Moment bounds for a tetrahedron of two-orbital ions with seven electrons

The cluster has eight orbitals and seven electrons, with model parameters in eV:
- ions A, B, C and D: orbitals a and b at ε = 0, with a raised by 0.3; U = 2.5, J = 0.5
Each atom has Σ εᵢnᵢ + U Σ nᵢ↑nᵢ↓, plus Kanamori's (U − 5J/2)nᵢnⱼ − 2J Sᵢ·Sⱼ + J(c†ᵢ↑c†ᵢ↓cⱼ↓cⱼ↑ + h.c.) for each pair of its orbitals. The hopping −t Σσ (c†ᵢσ cⱼσ + h.c.) has t = 1.4 for A(a)–B(a), B(a)–C(a), C(a)–D(a), A(a)–D(a), A(a)–C(a) and B(a)–D(a).

E(S) is this finite model's lowest energy with total spin S, measured from 3.9 eV, the rounded minimum without hopping. Do high-degree operators on single atoms or bilinears between atoms give the better lower bound?

Bounds are rounded outwards (lower ones down, upper ones up, after a tiny safety margin that can shift even round values). Gaps and percentages come from the printed numbers, and those marked ≤ are rounded up.

Writing n(s) for n electrons with spin s, the interacting atoms have these lowest energies at and near their fillings:
- A, B, C and D: 0(0) at 0; 1(1/2) at 0; 2(0) at 2.217; 2(1) at 1.3; 3(1/2) at 5.3

Without hopping, a lowest state has 1(1/2) on A, 2(1) on B, 2(1) on C and 2(1) on D, at 1.3 + 1.3 + 1.3. With it, numerical eigenvectors give E(1/2) ≤ −5.7349, E(3/2) ≤ −5.7146, E(5/2) ≤ −5.4859 and E(7/2) ≤ −1.3999. For certified lower bounds we minimize ⟨H⟩ over symmetric moments that make ⟨X†Y⟩ positive semidefinite for X and Y in one list for the whole cluster, in a state annihilated by Σnᵢ − 7, by the total Sᶻ − S and S⁺, and by operators that lead to an impossible sector. The list always has 1, c, c† and the bilinears within each atom.

One route adds the bilinears between atoms, which gives the D, Q and G conditions. The other makes each interacting atom's density matrix positive, and adds the spin-½ parts of its cubic operators c†cc and quintic ones c†c†ccc, with adjoints, in which just one orbital, a hopping one, appears an odd number of times. For example, with A's orbitals numbered in order, the commutator of c₁↑ with that atom's energy is 0.3c₁↑ + 2.5n₁↓c₁↑ + n₂↑c₁↑ + 1.5n₂↓c₁↑ − 0.5S⁻₂c₁↓ + 0.5c†₁↓c₂↓c₂↑. Spin dressing adds Sᶻc↑ + S⁻c↓, with an ion's spin and another atom's hopping electron.

constraints | moments for each S | seconds | E(1/2) ≥ | E(3/2) ≥ | E(5/2) ≥ | gap/|E(1/2)|
atomic density matrices | 35, 35, 35 | 0.3 | −7.286 | −7.103 | −6.545 | 27%
those + cubic | 63, 63, 63 | 0.4 | −6.172 | −6.102 | −5.5546 | 7.6%
those + cubic + quintic | 123, 123, 123 | 0.8 | −6.153 | −6.055 | −5.5543 | 7.3%
DQG | 53, 53, 53 | 0.7 | −6.137 | −5.991 | −5.4860 | 7.0%
DQG + atomic density matrices | 58, 58, 58 | 0.7 | −6.102 | −5.961 | −5.4860 | 6.4%
both routes | 138, 138, 138 | 1.5 | −5.840 | −5.8123 | −5.4860 | 1.8%
both + spin dressing | 180, 180, 180 | 2.0 | −5.8297 | −5.8013 | −5.4860 | 1.7%

For the doublet, which hopping takes down to −5.73 eV, the two routes do about equally well. The trial states put the quartet 20.3 meV above the doublet, but the best bracket on E(3/2) is 86.7 meV wide, so the table doesn't prove that order. These are some uncertified optimal moments for S = 1/2, each rounded on its own, where a hop is Σσ (c†c + h.c.).

mean of | first row | with cubic | DQG | last row | trial state, symmetrized
electrons in A(a) | 0.500 | 0.691 | 0.563 | 0.561 | 0.509
electrons in A(b) | 1.250 | 1.059 | 1.187 | 1.189 | 1.241
spin squared on A | 1.157 | 1.349 | 1.099 | 1.014 | 0.923
hop A(a)–B(a) | 1.000 | 0.865 | 0.913 | 0.937 | 0.968
spin product of A and B | −0.323 | −0.387 | −0.304 | −0.276 | −0.245

Scaling every hopping changes the comparison as follows.

S | factor | E(S) ≤ | with cubic | gap | DQG | gap
1/2 | 0.25 | −0.9297 | −1.113 | 20% | −1.236 | 33%
1/2 | 0.5 | −2.3423 | −2.728 | 16% | −2.674 | 14%
1/2 | 2 | −13.9967 | −14.165 | 1.2% | −14.193 | 1.4%
1/2 | 4 | −30.7247 | −30.8033 | 0.26% | −30.8203 | 0.31%
3/2 | 0.25 | −0.8953 | −1.081 | 21% | −1.159 | 29%
3/2 | 0.5 | −2.2945 | −2.677 | 17% | −2.576 | 12%
3/2 | 2 | −13.9872 | −14.141 | 1.1% | −14.0729 | 0.61%
3/2 | 4 | −30.7202 | −30.7930 | 0.24% | −30.7593 | 0.13%
5/2 | 0.25 | −0.8327 | −0.945 | 13% | −0.8765 | 5.3%
5/2 | 0.5 | −2.2150 | −2.328 | 5.1% | −2.2167 | 0.077%
5/2 | 2 | −12.36741 | −12.4030 | 0.29% | −12.36742 | ≤0.01%
5/2 | 4 | −26.30836 | −26.3261 | 0.067% | −26.30837 | ≤0.01%